Two-dimensional CN¹²⁺ at a bond length of 0.8, odd in x: a moment bootstrap for the energy, and which identities to add

An electron moves in the xz plane around two fixed nuclei on the z axis: A, of charge 7, at z = −0.4, and B, of charge 6, at z = 0.4. Its distances are a from A and b from B. E is the lowest level that is odd in x. In atomic units, without the constant Coulomb energy between A and B,
  H = −∇²/2 + V, with V = −7/a − 6/b.
A large variational calculation gives E ≈ −18.8553 (computed), and the continuum for this symmetry starts at 0. The task is to prove a lower bound without a basis set.

Use the elliptic coordinates λ = 5(a + b)/4 and μ = 5(a − b)/4, and let p = λ² − μ², so that λ ≥ 1, −1 ≤ μ ≤ 1 and V = 5μ/(2p) − 65λ/(2p). The lowest state is unique and has no nodes beyond those that its symmetry forces, so it is χ times a function of λ and μ, where χ = x. As ∇²χ = 0, ∇²(χf) = χΔf, where Δf = ∇²f + 2∇χ·∇f/χ. Then
  |∇λ|² = 25(λ² − 1)/(4p), |∇μ|² = 25(1 − μ²)/(4p), ∇λ·∇μ = 0, Δλ = 75λ/(4p), Δμ = −75μ/(4p).

Let ψ be the lowest state, ⟨X⟩ the mean of X with weight |ψ|², and g = ∇ ln(ψ/χ). For any function f, ⟨f(H − E)⟩ = 0, which after integrating by parts reads
  ⟨f|g|²/2 + f(V − E) − Δf/4⟩ = 0.
For any vector field Y, integrating by parts gives
  ⟨Y·g + div Y/2⟩ = 0,
where div includes the weight |χ|², so that div(h∇v) = ∇h·∇v + hΔv. Here Y and ∇f must stay bounded near the charges, have no jumps, and grow at most like a power, so that no boundary term is left. The bootstrap keeps a few of these identities, forgets that they come from a wave function, and allows any probability distribution of the configuration and of g that satisfies them. The bound is the lowest energy of any allowed distribution. An identity that this distribution already satisfies can't improve it alone. One that it violates may not either, if other distributions tie with it. To prove a bound, add the identities with multipliers, so that f and Y become sums. Completing the square in g gives
  ⟨f(V − E) − Δf/4 + div Y/2 − |Y|²/(2f)⟩ ≤ 0, provided that f ≥ 0.
So if the function in these brackets is nowhere negative with E₀ in place of E, then (E − E₀)⟨f⟩ ≥ 0, and E ≥ E₀. “Proved” means that this was verified rigorously for all configurations by Bernstein subdivision. Proved bounds are rounded down, and the gaps and their percentages come from the bounds and E as printed. Limits are for ε → 0⁺, and a vanishing probability can still add to a mean that is large there. The distributions are rounded, so they meet even the kept identities only to within about 3% of their terms.

Each round scans a list of 28 simple identities for single additions, taking each f with its matching Y. It also looks for groups, by adding all the identities up to some degree and, if they gain, dropping the least useful in turn. It sets aside additions that gain too little, are numerically doubtful, or would bring more than 6 new identities or 17 in all. Of the rest it keeps the one with the largest estimate of ln(old gap/new gap)/(n + 1), even if another has a better bound. Here n is the number of identities added, and the gap is to the computed E. Any other additions shown are picked afterwards, and only if their bounds are worse and don't nearly tie. The tests on the distributions also come afterwards, and play no part in the choice.

Start with (1) and (2):
  (1) f = 1: ⟨|g|²⟩/2 + 5⟨μ/p⟩/2 − 65⟨λ/p⟩/2 − E = 0.
  (2) Y = ∇λ: ⟨∇λ·g⟩ + 75⟨λ/p⟩/8 = 0.
With f = 1 and Y = 3.74∇λ, E ≥ −44 is proved, which leaves a gap of 25 to the computed E.
The allowed distribution with the lowest energy is about this one (computed), which no wave function has:
  probability 1 at λ = 1/ε + 1, μ = 0 (far away, in the midplane), with g = −3.74∇λ
  probability 5ε at λ = 1, μ = ε − 1 (at A), with g = −3.74∇λ

Round 1. Some of the candidate identities, tested on this distribution with E = −44:
  (3) Y = λ∇μ: ⟨λ∇μ·g⟩ − 75⟨λμ/p⟩/8 = 0.
    Here the left side is 0 + 23.4 ≈ 23.4.
  (4) Y = μ∇λ: ⟨μ∇λ·g⟩ + 75⟨λμ/p⟩/8 = 0.
    Here the left side is 0 − 23.4 ≈ −23.4.
  (5) Y = μ∇μ: ⟨μ∇μ·g⟩ + 25⟨1/p⟩/8 − 25⟨μ²/p⟩/2 = 0.
    Here the left side is 0 + 7.8 − 31.3 ≈ −23.5.
Adding identities to those kept so far would give (computed):
  (3): E ≥ −38.5
  (4): no gain (meaning under about 1% of what is left to gain)
  (5): E ≥ −20.4
Keep (5). With f = 1 and Y = 2.3∇λ − 1.8μ∇μ, E ≥ −20.46 is proved, which leaves a gap of 1.6.
The allowed distribution with the lowest energy is about this one (computed), which no wave function has:
  probability 1 at λ = 1.38, μ = −0.69 (0.28 from A), with g = −2.3∇λ − 1.24∇μ

Round 2. Some of the candidate identities, tested on this distribution with E = −20.46:
  (6) f = λ: ⟨λ|g|²⟩/2 − 75⟨λ/p⟩/16 − 65⟨λ²/p⟩/2 + 5⟨λμ/p⟩/2 − E⟨λ⟩ = 0.
    Here the left side is 16.9 − 4.5 − 43.3 − 1.7 + 28.2 ≈ −4.4.
  (7) Y = λ∇λ: ⟨λ∇λ·g⟩ + 25⟨λ²/p⟩/2 − 25⟨1/p⟩/8 = 0.
    Here the left side is −12.6 + 16.7 − 2.2 ≈ 1.9.
  (8) f = μ: ⟨μ|g|²⟩/2 + 75⟨μ/p⟩/16 − 65⟨λμ/p⟩/2 + 5⟨μ²/p⟩/2 − E⟨μ⟩ = 0.
    Here the left side is −8.4 − 2.3 + 21.7 + 0.8 − 14.1 ≈ −2.3.
  (4) as above.
    Here the left side is 6.28 − 6.25 ≈ 0.03.
  (9) Y = ∇μ: ⟨∇μ·g⟩ − 75⟨μ/p⟩/8 = 0.
    Here the left side is −2.84 + 4.53 ≈ 1.69.
  (3) as above.
    Here the left side is −3.92 + 6.25 ≈ 2.33.
Adding identities to those kept so far would give (computed):
  (6) and (7): E ≥ −20.34
  (4) and (8): E ≥ −19.91
  (4): no gain
  (9): E ≥ −19.80
  (3): E ≥ −19.84
Keep (9). With f = 1 and Y = 2.24∇λ + (0.4 − 1.43μ)∇μ, E ≥ −19.82 is proved, which leaves a gap of 0.96.
The allowed distribution with the lowest energy is about this one (computed), which no wave function has:
  probability 0.909 at λ = 1.39, μ = −0.65 (0.30 from A), with g = −2.24∇λ − 1.33∇μ
  probability 0.091 at λ = 1.39, μ = 0.94 (0.18 from B), with g = −2.24∇λ + 0.944∇μ

Round 3. Some of the candidate identities, tested on this distribution with E = −19.82:
  (8) as above.
    Here the left side is −5.8 − 1.5 + 14.0 + 0.8 − 10.0 ≈ −2.5.
  (4) as above.
    Here the left side is 4.04 − 4.04 ≈ 0.00.
  (10) Y = μ²∇μ: ⟨μ²∇μ·g⟩ + 25⟨μ/p⟩/4 − 125⟨μ³/p⟩/8 = 0.
    Here the left side is −1.17 − 1.94 + 1.46 ≈ −1.65.
  (11) f = μ³: ⟨μ³|g|²⟩/2 − 75⟨μ/p⟩/8 + 375⟨μ³/p⟩/16 − 65⟨λμ³/p⟩/2 + 5⟨μ⁴/p⟩/2 − E⟨μ³⟩ = 0.
    Here the left side is −1.87 + 2.90 − 2.19 + 4.21 + 0.44 − 3.45 ≈ 0.04.
  (12) Y = μ³∇λ: ⟨μ³∇λ·g⟩ + 75⟨λμ³/p⟩/8 = 0.
    Here the left side is 1.22 − 1.22 ≈ 0.00.
  (13) f = λμ: ⟨λμ|g|²⟩/2 + 5⟨λμ²/p⟩/2 − 65⟨λ²μ/p⟩/2 − E⟨λμ⟩ = 0.
    Here the left side is −8.0 + 1.2 + 19.5 − 13.9 ≈ −1.2.
  (14) Y = λμ∇λ: ⟨λμ∇λ·g⟩ + 25⟨λ²μ/p⟩/2 − 25⟨μ/p⟩/8 = 0.
    Here the left side is 5.62 − 7.48 + 0.97 ≈ −0.89.
Adding identities to those kept so far would give (computed):
  (4) and (8): E ≥ −19.50
  (10): E ≥ −19.40
  (11) and (12): no gain
  (13) and (14): no gain
Keep (10). With f = 1 and Y = 2.2∇λ + (0.46 − 1.6μ − 0.4μ²)∇μ, E ≥ −19.41 is proved, which leaves a gap of 0.55.
One more round was tried, but did not end in a better proved bound.

With 5 identities, the gap is 2.2% of the first one, and 2.9% of the binding energy.